Cutting planes from counting electrons and coupling spins: 6 electrons in 6 orbitals of the molecule C=C1BO1 with its C2–O bond stretched to 2.20 Å

The molecule C₂H₃BO (SMILES C=C1BO1, with its heavy atoms numbered from the left), with its C2–O bond stretched from 1.43 to 2.20 Å. It lies in the xy plane. Bond lengths in Å: C1–C2 1.29. We keep 6 electrons in 6 localized RHF/6-31G* orbitals, and freeze the other 22. Filled in the mean field: 1 = σ(C1–C2), 2 = p(O), 3 = πz(C1–C2). Empty: 4 = πz*(C1–C2), 5 = p(C2), 6 = σ*(C1–C2).

H = Σ h_pq E_pq + ½ Σ (pq|rs)(E_pq E_rs − δ_qr E_ps), where E_pq = a_p†a_q + b_p†b_q, and a and b annihilate up and down electrons. Our bounds are for this finite model, defined by these rounded integrals, with h_pq = h_qp, (pq|rs) = (qp|rs) = (rs|pq) and all others zero. Repulsion integrals under 2 were replaced by their mean field. All energies are in millihartree.
h11 = −3272, h22 = −2033, h33 = −2379, h44 = −2079, h55 = −2244, h66 = −1799, h12 = −31, h15 = 48, h16 = 66, h25 = 127, h26 = −7, h34 = 89, h56 = −9
(11|11) = 786, (11|22) = 234, (11|33) = 538, (11|44) = 529, (11|55) = 523, (11|66) = 702, (22|22) = 653, (22|33) = 223, (22|44) = 223, (22|55) = 309, (22|66) = 229, (33|33) = 470, (33|44) = 475, (33|55) = 433, (33|66) = 517, (44|44) = 508, (44|55) = 445, (44|66) = 536, (55|55) = 588, (55|66) = 516, (66|66) = 686
(12|12) = 3, (13|13) = 74, (14|14) = 26, (15|15) = 42, (16|16) = 140, (25|25) = 46, (26|26) = 2, (34|34) = 137, (35|35) = 15, (36|36) = 30, (45|45) = 17, (46|46) = 43, (56|56) = 38
(11|15) = −5, (11|16) = −13, (11|25) = −68, (11|26) = 4, (11|34) = −10, (11|56) = −3, (22|12) = 4, (22|15) = −19, (22|16) = −20, (22|25) = 99, (22|26) = −4, (22|34) = −31, (22|56) = 12, (33|15) = −3, (33|16) = −10, (33|25) = −51, (33|26) = 3, (33|34) = −12, (44|15) = −2, (44|25) = −53, (44|26) = 3, (44|56) = −2, (55|15) = −7, (55|16) = −101, (55|25) = −64, (55|34) = −105, (66|15) = −2, (66|16) = −3, (66|25) = −67, (66|26) = 4, (66|34) = −2, (66|56) = −5
(12|15) = −10, (12|16) = 2, (12|26) = −2, (12|34) = 2, (12|56) = 9, (13|14) = −4, (13|24) = 2, (13|35) = −2, (13|36) = −3, (13|45) = 2, (13|46) = 51, (14|36) = 28, (15|25) = −3, (15|26) = 7, (15|56) = −37, (16|25) = 18, (16|34) = 105, (16|56) = 3, (23|35) = −4, (23|45) = 3, (24|35) = 3, (24|45) = −4, (25|34) = 17, (25|56) = 3, (26|56) = −7, (35|45) = −14

How far can a lower bound on the energy E of the lowest singlet be raised by linear inequalities that can be derived by hand, with no new matrix conditions? The variational 2-RDM (two-electron reduced density matrix) lower bound, or bootstrap, is a semidefinite program. Its unknowns are the one- and two-body moments (expectation values), and it minimizes ⟨H⟩ under conditions that the true state meets. The moments that it finds, the minimizer, need not be those of any state. They can be taken real, and averaged over spin rotations and the changes of orbitals' signs that leave H unchanged. We start with the sum rules ⟨N⟩ = 6, ⟨E_pq N⟩ = 6⟨E_pq⟩ and ⟨S²⟩ = 0, and with ⟨O†O⟩ ≥ 0 for every O that removes two electrons (the P condition), adds two (Q) or moves one (G). At each step we try several further conditions, and keep the cheapest that gains at least two thirds as much as the best.

For orbital 1, say, α1 = a1†a1, β1 = b1†b1, α1′ = 1 − α1, n1 = E11, m1 = 2 − n1, S1 is its spin, and z1, s1 and d1 project on zero, single and double occupation. A configuration lists the number of electrons in each orbital. The upper bound comes from a trial state, here the lowest singlet eigenvector, at −9683.382. Its main configurations, with their weights rounded down, are 222000 95.7%, 220200 2.8%, 121101 0.66%, 022002 0.19%, 202020 0.14%, 212010 0.11%. Numbers are computed in floating point unless they are called proved. Proved bounds are rounded outwards. Unproved energies and gains can be off by 1 in their last digit, as we round them so that they add up. Working uses the printed numbers, an expectation value given without working uses the unrounded moments, and a 0 may be a small number rounded.

Step 1. P, Q and G give −9686.014, which leaves a gap of 2.632. We show a few of the moments, rounded, in units of 10⁻⁴. We mostly pick ones that differ a lot from the trial state's, or that a test below depends on.
moment | meaning | trial state | minimizer
m2 | holes in p(O) | 54 | 84
z1 | σ(C1–C2) empty | 28 | 39
m1m2 | holes in σ(C1–C2) times holes in p(O) | 4 | 47
m1n6 | holes in σ(C1–C2) times electrons in σ*(C1–C2) | 155 | 191
S1·S4 | spin correlation of σ(C1–C2) and πz*(C1–C2) | 16 | 24
S2·S3 | spin correlation of p(O) and πz(C1–C2) | −4 | −22
E41E63 | electrons from σ(C1–C2) to πz*(C1–C2) and from πz(C1–C2) to σ*(C1–C2) | 44 | −130
Against the trial state, the minimizer changes the terms of H that move no electrons by +3.82. Among the others, it saves most on moving two electrons from σ(C1–C2) and πz(C1–C2) to πz*(C1–C2) and σ*(C1–C2) (−2.07), then a pair from σ(C1–C2) to p(C2) (−1.43), then a pair from πz(C1–C2) to πz*(C1–C2) (−0.81).
With K = n4 + n5 + n6 electrons excited, ⟨K(K − 1)⟩/⟨K⟩ would be 1 for double excitations alone. It is 1.01 in the trial state and 1.20 in the minimizer, whose excitations come in larger bunches.

To find the numbered tests, we scan thousands of simple inequalities at the minimizer, and pick a few that it breaks, favouring short ones with a large estimated gain.

(1) X = α2′ + α6 + β6 − α1′ − β1′ takes integer values, so X(X − 1) ≥ 0.
⟨½X(X − 1)⟩ = ⟨α1′ + β1′ + α1′β1′ − α1′α2′ − β1′α2′ − α1′α6 − β1′α6 − α1′β6 − β1′β6 + α2′α6 + α2′β6 + α6β6⟩ = 66 + 66 + 39 − 15 − 9 − 59 − 37 − 37 − 59 + 2 + 4 + 30 = −9, which is impossible. The trial state gives 20.2. Mixing in 9/29.2 ≈ 31% of the trial state would repair it, so alone it can close at most that much of the gap.

(2) The spin of πz*(C1–C2) can couple to σ(C1–C2) only while that holds one electron, and S1·S4 is −¾ in a singlet and ¼ in a triplet. So S1·S4 ≤ ¼ s1.
⟨¼ s1 − S1·S4⟩ = ¼(53) − 24 = −10.75, which is impossible. The trial state gives 0.9.

(3) W = 3 S1·S3 + 2 S1·S6 vanishes unless σ(C1–C2) has an unpaired electron. If only orbital 3 has one too, W ≥ −9/4, and if only 6 has, W ≥ −3/2. If both have, W is 5/4 in the quartet and −5/4 ± ½√7 in the doublets. So, rounding down, W ≥ −(21/8) s1.
⟨(21/8) s1 + 3 S1·S3 + 2 S1·S6⟩ = (21/8)(53) + 3(−41) + 2(−33) ≈ −50, which is impossible. The trial state gives 16. So alone it can close at most 50/66 ≈ 76% of the gap.

A triangle inequality says that the probabilities of an occupation pattern on three spin orbitals and of its opposite have a nonnegative sum.
A condition's cost is its number of Lagrange multipliers: one for an equation or inequality, and r(r + 1)/2 for each spin block with r rows, which makes 2034 for P, Q and G. Its gain is the rise in the bound when we add it and solve again.
condition | cost | gain
(1) alone | 1 | 0.062
(2) alone | 1 | 0.132
(3) alone | 1 | 0.200
(1), (2) and (3) | 3 | 0.229
(2) for every choice of orbitals | 30 | 0.186
(1) for every choice of orbitals | 60 | 0.063
(3) for every choice of orbitals | 120 | 0.240
all triangle inequalities | 440 | 0.122
We keep (3) alone, and the gap falls to 2.432.

Step 2. The unit is now 10⁻⁵.
moment | meaning | trial state | minimizer
d5 | p(C2) doubly occupied | 229 | 352
z1 | σ(C1–C2) empty | 277 | 367
m1m2 | holes in σ(C1–C2) times holes in p(O) | 38 | 490
m3n4 | holes in πz(C1–C2) times electrons in πz*(C1–C2) | 12264 | 12968
E41E63 | electrons from σ(C1–C2) to πz*(C1–C2) and from πz(C1–C2) to σ*(C1–C2) | 438 | −333
⟨K(K − 1)⟩/⟨K⟩ is 1.20, against 1.01 in the trial state.

(4) The spin of σ(C1–C2) can't pair fully with πz(C1–C2) and σ*(C1–C2) at once. They have spin j ≤ 1, and its product with a spin ½ is at least −(j + 1)/2. So S1·(S3 + S6) ≥ −s1.
⟨s1 + S1·S3 + S1·S6⟩ = 638 + (−332) + (−340) = −34, which is impossible. The trial state gives 20.6. So alone it can close at most 34/54.6 ≈ 62% of the gap.

(5) X = β2′ + β3′ + α6 − α1′ − β4 takes integer values, so X(X − 1) ≥ 0.
⟨½X(X − 1)⟩ = ⟨α1′ + β4 − α1′β2′ − α1′β3′ + α1′β4 − α1′α6 + β2′β3′ − β2′β4 + β2′α6 − β3′β4 + β3′α6 − β4α6⟩ = 686 + 3464 − 133 − 388 + 307 − 593 + 21 − 114 + 43 − 3357 + 338 − 359 = −85, which is impossible. The trial state gives 100. So alone it can close at most 85/185 ≈ 46% of the gap.

(6) W = 2 S2·S5 + S4·S5 vanishes unless p(C2) has an unpaired electron. If only orbital 2 has one too, W ≥ −3/2, and if only 4 has, W ≥ −¾. If both have, W is ¾ in the quartet and −¾ ± ½√3 in the doublets. So, rounding down, W ≥ −(13/8) s5.
⟨(13/8) s5 + 2 S2·S5 + S4·S5⟩ = (13/8)(193) + 2(−137) + (−85) ≈ −45, which is impossible. The trial state gives 41. So alone it can close at most 45/86 ≈ 52% of the gap.

condition | cost | gain
(4) alone | 1 | 0.056
(5) alone | 1 | 0.059
(6) alone | 1 | 0.018
(2) alone | 1 | 0.006
(4), (5) and (6) | 3 | 0.121
(2) for every choice of orbitals | 30 | 0.026
(4) for every choice of orbitals | 60 | 0.117
(6) for every choice of orbitals | 120 | 0.024
all triangle inequalities | 440 | 0.038
The last addition has cut the gain of (2) from 0.132 to 0.006. We keep (4), (5) and (6), and the gap falls to 2.311.

Step 3. The unit is now 10⁻⁴.
moment | meaning | trial state | minimizer
d6 | σ*(C1–C2) doubly occupied | 23 | 31
m1m2 | holes in σ(C1–C2) times holes in p(O) | 4 | 47
n5n6 | electrons in p(C2) times electrons in σ*(C1–C2) | 3 | 47
S4·S6 | spin correlation of πz*(C1–C2) and σ*(C1–C2) | −32 | −41
E41E63 | electrons from σ(C1–C2) to πz*(C1–C2) and from πz(C1–C2) to σ*(C1–C2) | 44 | −80
⟨K(K − 1)⟩/⟨K⟩ is 1.19, against 1.01 in the trial state.

(7) The spin of σ*(C1–C2) can't pair fully with σ(C1–C2) and πz*(C1–C2) at once. They have spin j ≤ 1. So S6·(S1 + S4) ≥ −s6.
⟨s6 + S1·S6 + S4·S6⟩ = 63 + (−32) + (−41) = −10, which is impossible. The trial state gives 1.7. So alone it can close at most 10/11.7 ≈ 85% of the gap.

condition | cost | gain
(7) alone | 1 | 0.080
(2) for every choice of orbitals | 30 | 0.027
(7) for every choice of orbitals | 60 | 0.080
all triangle inequalities | 440 | 0.008
We keep (7) alone, and the gap falls to 2.231.

In one more step we solve with 3 conditions, but the one that we would keep narrows the gap by under 1%. We stop without it.

Erdahl's T1 condition is ⟨O†O + OO†⟩ ≥ 0 for any sum O of products of three annihilators. The three-body terms cancel. T2 is like T1, but for products of a creator followed by two annihilators. T2′ extends T2 by letting each of its two squares add its own single annihilators, on any of the same orbitals, to O.
These three additions cost 5, and close 15% of the gap. Leaving out each addition in turn would lose 0.000, 0.148 and 0.080. So (3) could now be dropped. For comparison, P, Q and G would leave 0.834 with all of T1 at a cost of 2695, or 0.048 with all of T2′ at a cost of 30201. On top of all of T2′, our inequalities would add next to nothing.

For the conditions that we kept, the Lagrange multipliers write H as a constant plus terms with nonnegative expectation values (a sum-of-squares certificate, too long to print). Rounding them and the trial state, checking in exact arithmetic and rounding the result outwards proves −9685.613 ≤ E ≤ −9683.382.
Evaluating the certificate in the trial state shows where the remaining gap is, rounded so as to add up: 0.407 in P, 0.300 in Q, 1.318 in G, 0.181 in (4), (5) and (6) and 0.025 in (7). The other condition has under 0.001.